Completing the square for a quadratic-plus-octic potential in three dimensions

(a) A particle in three dimensions has H = −∇² + V with V = r⁸/4 − r²/2 (ħ²/2m = 1). E₀ is its lowest energy with angular momentum ℓ = 3. Bound E₀ from below by factorizing H, and from above by a trial state.
(b) As in (a), with V = r⁸ − r²/2.
(c) As in (a), with V = 2r⁸ − r²/2.

Bounds are rounded outwards (lower ones down, upper ones up). Gaps, and the percentages by which bounds miss, come from the rounded numbers as printed.

(a) Writing ψ = r³Yf(r), with Y a spherical harmonic, makes f a radial function in 9 dimensions, with ∇²f = f″ + 8f′/r and weight r⁸.

For real W(r), integrating ‖f′ + Wf‖² by parts gives H = A†A + U, with A = d/dr + W and U = V + div W − W², where div W = W′ + 8W/r (it is enough to treat f that vanish near r = 0). As A†A ≥ 0, E₀ ≥ inf U, and a number lies under U if the difference can be written with no negative term.

With W = ar, U = r⁸/4 − (a² + 1/2)r² + 9a, and inf U is largest near a = 2.42. For W = 5r/2,
  div W = 45/2 and W² = 25r²/4
  U = r⁸/4 − 27r²/4 + 45/2
  U − 77/6 = r⁸/4 − 27r²/4 + 29/3 = r²(r² − 2)²(r²/4 + 1) + 3(r² − 43/24)² + 7/192 ≥ 0
so E₀ ≥ 77/6 > 12.8.

Upper bound. The mean energy of any trial state is at least E₀. The state f = e^(−ar²/2) has ⟨rⁿ⁺²⟩/⟨rⁿ⟩ = (n + 9)/(2a), and kinetic energy 9a/2. So ⟨H⟩ = 9a/2 + 19305/(64a⁴) − 9/(4a), which has a minimum near a = 3.03, and a = 3 gives E₀ ≤ 27/2 + 715/192 − 3/4 = 3163/192 < 16.5.

So 12.8 ≤ E₀ ≤ 16.5, a gap of 23% of the height above the bottom of the well (16.0). Numerically (uncertified) E₀ ≈ 15.70. On the same scale the lower bound misses it by 18%, and the upper by 5.0%. In the numerical state, ⟨A†A⟩ makes up 21% of E₀ − 77/6 and ⟨U − 77/6⟩ the other 79%.

(b) With W = ar, U = r⁸ − (a² + 1/2)r² + 9a, and inf U is largest near a = 3.22. For W = 3r,
  div W = 27 and W² = 9r²
  U = r⁸ − 19r²/2 + 27
  U − 437/25 = r⁸ − 19r²/2 + 238/25 = (r⁴ − 9/5)² + (18/5)(r² − 95/72)² + 91/7200 ≥ 0
so E₀ ≥ 437/25 > 17.4.

Upper bound. The state f = e^(−ar²/2) has ⟨rⁿ⁺²⟩/⟨rⁿ⟩ = (n + 9)/(2a), and kinetic energy 9a/2. So ⟨H⟩ = 9a/2 + 19305/(16a⁴) − 9/(4a), which has a minimum near a = 4.01, and a = 4 gives E₀ ≤ 18 + 19305/4096 − 9/16 = 90729/4096 < 22.2.

So 17.4 ≤ E₀ ≤ 22.2, a gap of 22% of the height above the bottom of the well (21.4). Numerically (uncertified) E₀ ≈ 21.17. On the same scale the lower bound misses it by 18%, and the upper by 4.8%. In the numerical state, ⟨A†A⟩ makes up 32% of E₀ − 437/25 and ⟨U − 437/25⟩ the other 68%.

(c) With W = ar, U = 2r⁸ − (a² + 1/2)r² + 9a, and inf U is largest near a = 3.71. For W = 4r,
  div W = 36 and W² = 16r²
  U = 2r⁸ − 33r²/2 + 36
  U − 121/6 = 2r⁸ − 33r²/2 + 95/6 = (r² − 5/4)²(2r⁴ + 5r² + 291/40) + (21/10)(r² − 35/24)² ≥ 0
so E₀ ≥ 121/6 > 20.1.

Upper bound. The state f = e^(−ar²/2) has ⟨rⁿ⁺²⟩/⟨rⁿ⟩ = (n + 9)/(2a), and kinetic energy 9a/2. So ⟨H⟩ = 9a/2 + 19305/(8a⁴) − 9/(4a), which has a minimum near a = 4.62, and a = 5 gives E₀ ≤ 45/2 + 3861/1000 − 9/20 = 25911/1000 < 26.0.

A more flexible state does better. Take f = (1 + 8r²)φ with φ = e^(−3r²), so that f′/φ = 10r − 48r³. Averaging over the normalized φ², ⟨rⁿ⁺²⟩/⟨rⁿ⟩ = (n + 9)/12, so ⟨r²⟩ = 3/4, ⟨r⁴⟩ = 11/16, ⟨r⁶⟩ = 143/192, ⟨r⁸⟩ = 715/768, ⟨r¹⁰⟩ = 12155/9216 and ⟨r¹²⟩ = 230945/110592. Then
  norm = ⟨64r⁴ + 16r² + 1⟩ = 44 + 12 + 1 = 57
  kinetic = ⟨2304r⁶ − 960r⁴ + 100r²⟩ = 1716 − 660 + 75 = 1131
  potential = ⟨128r¹² + 32r¹⁰ + 2r⁸ − 32r⁶ − 8r⁴ − r²/2⟩ = 230945/864 + 12155/288 + 715/384 − 143/6 − 11/2 − 3/8 = 973403/3456
and E₀ ≤ (1131 + 973403/3456)/57 < 24.8.

So 20.1 ≤ E₀ ≤ 24.8, a gap of 19% of the height above the bottom of the well (24.6). Numerically (uncertified) E₀ ≈ 24.48. On the same scale the lower bound misses it by 18%, and the upper bounds 26.0 and 24.8 by 6.2% and 1.3%. In the numerical state, ⟨A†A⟩ makes up 17% of E₀ − 121/6 and ⟨U − 121/6⟩ the other 83%.